Necessary and sufficient conditions for the well (e^(−r) − e^(−2r))/r to bind in two dimensions

In the continuum in two dimensions, H = −∇² − g v(r) (ħ = 1, mass ½), with v(r) = (e^(−r) − e^(−2r))/r. For angular momenta m = 1, 2, 3, 4, 5, 6 and 12, bound the coupling at which the first bound state appears.

Bounds and their coefficients are rounded outwards (lower bounds down, sufficient couplings up). The table of lower bounds and the errors come from the printed numbers.

With t = ln r and λ = m, a sector binds exactly when some w(t), which stands for the radial function, has ∫(w′² + λ²w²) dt < g∫q w² dt, where q = r²v. Hölder's inequality and the sharp Sobolev inequality on the line then require g^p I(p) ≥ C(2λ)^(2p−1), with I(p) = ∫q^p dt and C = p^p Γ(p)²/((p − 1)^(p−1) Γ(2p)) (Glaser–Martin–Grosse–Thirring). p = 1 is Bargmann's condition.

I(1) = ∫ e^(−r) − e^(−2r) dr = 1/2 = 0.5, so g ≥ 4λ
I(5/4) = ∫ r^(1/4) (e^(−r) − e^(−2r))^(5/4) dr ≈ 0.316998, so g ≥ 6.4642λ^(6/5)
I(3/2) = ∫ √r (e^(−r) − e^(−2r))^(3/2) dr ≈ 0.205639, so g ≥ 7.3301λ^(4/3)
I(2) = ∫ r(e^(−r) − e^(−2r))² dr = 13/144 ≈ 0.0902778, so g ≥ 7.6861λ^(3/2)
I(3) = ∫ r²(e^(−r) − e^(−2r))³ dr = 2059/108000 ≈ 0.0190648, so g ≥ 7.2282λ^(5/3)
I(4) = ∫ r³(e^(−r) − e^(−2r))⁴ dr = 118501307/27659520000 ≈ 0.00428429, so g ≥ 6.7068λ^(7/4)
I(6) = ∫ r⁵(e^(−r) − e^(−2r))⁶ dr ≈ 0.000236316, so g ≥ 6.0004λ^(11/6)
p → ∞ is Hardy's bound. q peaks at r ≈ 1.45, where dq/dr = (1 − r)e^(−r) + (2r − 1)e^(−2r) vanishes, and q ≤ 0.26035 gives g ≥ 3.8409λ².

The resulting lower bounds on g are:
m | p = 1 | 5/4 | 3/2 | 2 | 3 | 4 | 6 | ∞
1 | 4.00 | 6.46 | 7.33 | 7.686 | 7.22 | 6.70 | 6.00 | 3.84
2 | 8.00 | 14.8 | 18.4 | 21.7 | 22.948 | 22.55 | 21.3 | 15.3
3 | 12.0 | 24.1 | 31.7 | 39.9 | 45.10 | 45.864 | 44.96 | 34.5
4 | 16.0 | 34.1 | 46.5 | 61.4 | 72.8 | 75.87 | 76.20 | 61.4
5 | 20.0 | 44.5 | 62.6 | 85.9 | 105.6 | 112.1 | 114.71 | 96.0
6 | 24.0 | 55.5 | 79.9 | 112 | 143 | 154.2 | 160.24 | 138
12 | 48.0 | 127 | 201 | 319 | 454 | 518 | 571 | 553

Any trial w gives a sufficient coupling, the left side's integral over the right's. Calogero's has a kink at r = R, and the Sobolev optimizers are smooth.
m = 1: min(r/R, R/r) with R = 1.4 gives 2/0.20061, or 9.97. sech(ln(r/1.3)) gives (8/3)/0.345176, or 7.7256.
m = 2: min(r/R, R/r)² with R = 1.4 gives 4/0.11864, or 33.8. sech²(ln(r/1.3)) gives (32/5)/0.277933, or 23.028.
m = 3: min(r/R, R/r)³ with R = 1.4 gives 6/0.082874, or 72.4. sech³(ln(r/1.4)) gives (384/35)/0.2386754, or 45.968.
m = 4: min(r/R, R/r)⁴ with R = 1.4 gives 8/0.063328, or 126.4. sech⁵(4 ln(r/1.4)/5) gives (4096/231)/0.230786, or 76.84.
m = 5: min(r/R, R/r)⁵ with R = 1.4 gives 10/0.051130, or 196. sech⁵(ln(r/1.4)) gives (5120/231)/0.193040, or 114.819.
m = 6: min(r/R, R/r)⁶ with R = 1.4 gives 12/0.042828, or 281. sech⁵(6 ln(r/1.4)/5) gives (2048/77)/0.165112, or 161.09.
m = 12: min(r/R, R/r)¹² with R = 1.4 gives 24/0.021608, or 1111. sech⁸(3 ln(r/1.4)/2) gives (786432/12155)/0.107552, or 601.6.

A validated node count gives the true thresholds, and relative errors are measured from the middle of its interval. The table has them for the better upper bound and for the best finite p above. Its last columns share out the latter's loss, unless that is negligible, between the two inequalities, in the true state (uncertified).
m | between | upper bound's error | p | its error | Hölder's share | Sobolev's
1 | 7.71753 and 7.71754 | 0.10% | 2 | 0.41% | 81% | 19%
2 | 22.9994 and 22.9995 | 0.12% | 3 | 0.22% | 77% | 23%
3 | 45.9254 and 45.9255 | 0.093% | 4 | 0.13% | 74% | 26%
4 | 76.518 and 76.519 | 0.42% | 6 | 0.42% | 56% | 44%
5 | 114.7868 and 114.7869 | 0.028% | 6 | 0.067% | 71% | 29%
6 | 160.733 and 160.734 | 0.22% | 6 | 0.31% | 56% | 44%
12 | 597.70 and 597.71 | 0.65% | 6 | 4.5% | 52% | 48%